Moment hierarchy for the spin-1 Heisenberg model on the doubled CdSO₄ net, J = (1, 0.4, 0.2)

Spins 1 sit on the infinite doubled CdSO₄ net (two copies, or layers, joined site by site). Its 3D cell has four sites (A1 to A4), and A1(1,0,0) is A1 shifted by (1,0,0) cells. Each cell's ten bonds form three symmetry classes:
class 1, J₁ = 1: A1–A1(1,0,0), A2–A2(0,1,0), A3–A3(0,1,0), A4–A4(1,0,0) (in a layer, making chains)
class 2, J₂ = 0.4: A1–A2, A1–A2(0,0,1), A3–A4, A3–A4(0,0,−1) (in a layer, making chains)
class 3, J₃ = 0.2: A1–A4, A2–A3 (rungs, making dimers)
H = Σ J Sᵢ·Sⱼ counts each bond once, with ħ = 1. Bound the ground-state energy per site, e.

Bounds and proved ranges are rounded outwards (lower ends down, upper ends up), and a tiny safety margin can shift even round values. Gaps and percentages come from the printed numbers.

Let c₁, c₂, c₃ be the means of ⟨S·S⟩ over each class. Then e = c₁ + 0.4 c₂ + 0.1 c₃. Squares give a first bound. Their four-spin terms cancel by S×S = iS, and an unbonded pair is given its extreme S·S.
Let S be A1's spin, and L₁ the sum over A1(1,0,0), A1(−1,0,0), L₂ the sum over A2, A2(0,0,1) and L₃ the spin of A4. For U = −3.73 S − L₁ − 0.36 L₂ − 0.18 L₃ + iS×(L₁ + 0.36 L₂ + 0.18 L₃) and V = 3.73 + S·(L₁ + 0.36 L₂ + 0.18 L₃),
  0 ≤ U†·U + V² = 41.7387 + 19.38 S·L₁ + 7.668 S·L₂ + 3.9312 S·L₃ + 3L₁² + 2.16 L₁·L₂ + 1.08 L₁·L₃ + 0.3888 L₂² + 0.3888 L₂·L₃ + 0.0972 L₃².
On average S·L₁ = 2c₁, S·L₂ = 2c₂, S·L₃ = c₃, L₁² ≤ 6, L₁·L₂ ≤ 4, L₁·L₃ ≤ 2, L₂² ≤ 6, L₂·L₃ ≤ 2 and L₃² = 2, so 38.76 c₁ + 15.336 c₂ + 3.9312 c₃ ≥ −73.8435.
Multiplying by 0.0258 gives e ≥ −1.90517 + R, with the remainder R = −0.000008 c₁ + 0.00434 c₂ − 0.00143 c₃ (rounded away from zero). Since c₁ ≤ 1, c₂ ≥ −2 and c₃ ≤ 1, R ≥ −0.01012. So e ≥ −1.9153.

Any state bounds e from above. These repeat a unit along the given cell vectors, perhaps with commuting or disjoint gates on top, so that interval arithmetic can evaluate them on the infinite lattice.
optimized unit | repeated by | e ≤
eight unentangled spins | (1,1,0) (1,−1,0) (0,0,1) | −1.5 + 10⁻⁶
eight spins with 20 commuting gates exp(−iθSᶻSᶻ), one a bond, in local axes | (1,1,0) (1,−1,0) (0,0,1) | −1.7141
two 8-site clusters | (1,1,0) (1,−1,1) (1,−1,−1) | −1.6559
two 8-site clusters joined by eight 2-site gates | (2,0,0) (1,1,1) (0,2,0) | −1.7201

The matrix ⟨P†Q⟩ over any list of operators is positive semidefinite in every state. A ground state averaged over symmetries keeps its energy, so entries can be equated under translations and 32 point operations, and many vanish or coincide by spin symmetries and time reversal. Optimizing over the remaining entries, or moments, is a semidefinite program, whose dual certificate is verified in interval arithmetic. The list is centred on A1, with 1 included, and reach is the sum of an operator's sites' distances from the centre, in bonds. For example, with A1, A1(1,0,0), A2 as sites 0 to 2, the matrix's real part, summed over components, includes
P \ Q | S₀ | S₁ | S₂ | iS₀×S₁ | iS₀×S₂
S₀ | 2 | c₁ | c₂ | −c₁ | −c₂
S₁ | c₁ | 2 | ⟨S₁·S₂⟩ | c₁ | 0
S₂ | c₂ | ⟨S₁·S₂⟩ | 2 | 0 | c₂
iS₀×S₁ | −c₁ | c₁ | 0 | 4 − c₁ − ⟨(S₀·S₁)²⟩ | 2⟨S₁·S₂⟩ − Re⟨(S₀·S₁)(S₀·S₂)⟩
iS₀×S₂ | −c₂ | 0 | c₂ | 2⟨S₁·S₂⟩ − Re⟨(S₀·S₁)(S₀·S₂)⟩ | 4 − c₂ − ⟨(S₀·S₂)²⟩

rung | operators added (how many) | moments | e ≥ | relative gap to −1.7201 | uncertified c₁, c₂, c₃ | seconds
1 | Sᵢ to reach 1 (6) | 8 | −3.0001 | 74% | −2.00, −2.00, −2.00 | <0.1
2 | Sᵢ to reach 4 (152) | 206 | −3.0001 | 74% | −2.00, −2.00, −2.00 | 0.2
3 | Sᵢ·Sⱼ on bonds to reach 3 (25) | 265 | −3.0001 | 74% | −2.00, −2.00, −2.00 | 0.3
4 | Sᵢ×Sⱼ on bonds to reach 3 (25) | 361 | −1.8118 | 5.3% | −1.32, −1.01, −0.93 | 0.6
5 | rank-2 SᵢSⱼ on bonds to reach 3 (25) | 361 | −1.8118 | 5.3% | −1.32, −1.01, −0.93 | 0.8
6 | products of spins two steps apart to reach 2 (78) | 729 | −1.7767 | 3.3% | −1.30, −0.96, −0.88 | 1
7 | three-spin products to reach 2 (40) | 1388 | −1.7745 | 3.2% | −1.30, −0.96, −0.88 | 3
8 | Sᵢ×Sⱼ on bonds to reach 7 (235); three-spin products to reach 3 (120) | 4451 | −1.7622 | 2.4% | −1.29, −0.95, −0.88 | 49
Rank 2 is the symmetric traceless part of the tensor product, and pairs two steps apart get all three products. Three-spin products live on connected triples, as Sᵢ(Sⱼ·Sₖ) and Sᵢ·(Sⱼ×Sₖ). The levels of a two-arm star require 2c₂ ≥ −3, but rungs 1, 2 and 3 have −4.00, −4.00 and −4.00. Rung 4 has −2.02.

Starting from rung 7's −1.7745, each group of operators is either dropped or extended by one shell, and the extensions' gains were used to choose rung 8:
operators | e ≥ if dropped | next reach (how many) | moments | e ≥ if extended
Sᵢ | −1.8790 | not run | – | –
Sᵢ·Sⱼ on bonds | −1.7871 | 5 (85) | 1740 | −1.7740
Sᵢ×Sⱼ on bonds | −1.8327 | 5 (85) | 2079 | −1.7703
rank-2 SᵢSⱼ on bonds | −1.7745 | 5 (85) | 2431 | −1.7745
products of spins two steps apart | −1.7990 | not run | – | –
three-spin products | −1.7767 | 3 (120) | 2376 | −1.7723
Dropping Sᵢ costs most, 0.1045 or 192% of that rung's gap. Of the extensions that were run, that of Sᵢ×Sⱼ on bonds gains most, 0.0042 or 7.7% of that rung's gap.

Rung 8 raises the −1.9153 worked out above to −1.7622, with a separate certificate that isn't printed. So −1.7622 ≤ e ≤ −1.7201, which is 0.2201 to 0.2622 below the unentangled state's −1.5. Quantum Monte Carlo on 1024 sites at temperature 1/20 gives an uncertified −1.7447 ± 0.0004, 42% of the way from the lower bound to the upper. Minimizing and maximizing a mean under rung 7 and e ≤ −1.7201 bounds it too.
symmetry-averaged mean | rung 8, uncertified | best trial state | proved range
c₁ | −1.292 | −1.280 | −1.391 to −1.154
c₂ | −0.954 | −0.896 | −1.175 to −0.646
c₃ | −0.881 | −0.816 | −1.220 to −0.218
S·S on A1–A2(1,0,0) (2 steps) | 0.822 | not run | 0.555 to 0.960
S·S on A1–A3 (2 steps) | 0.799 | not run | 0.160 to 0.962
S·S on A1–A1(0,1,0) (3 steps) | −0.807 | not run | −1.125 to −0.236
S·S on A1–A2(1,1,0) (3 steps) | −0.803 | not run | not run
S·S on A1–A1(1,1,0) (4 steps) | 0.802 | not run | not run

At other values of J₃, rung 7 and a state with commuting gates, its repeating unit and angles chosen afresh for each row, give these bounds, beside the rung's uncertified means:
J₃ | e ≥ | e ≤ | relative gap | c₁ | c₂ | c₃ | S·S on A1–A2(1,0,0)
−0.4 | −1.8553 | −1.7979 | 3.2% | −1.29 | −0.98 | 0.87 | 0.85
−0.2 | −1.7710 | −1.7112 | 3.5% | −1.30 | −0.96 | 0.81 | 0.83
0 | −1.6984 | −1.6262 | 4.4% | −1.32 | −0.94 | 0.00 | 0.80
0.4 | −1.8690 | −1.8094 | 3.3% | −1.28 | −0.97 | −1.00 | 0.84
0.6 | −1.9741 | −1.9113 | 3.3% | −1.26 | −0.96 | −1.10 | 0.85
1 | −2.2081 | −2.1329 | 3.5% | −1.21 | −0.94 | −1.24 | 0.83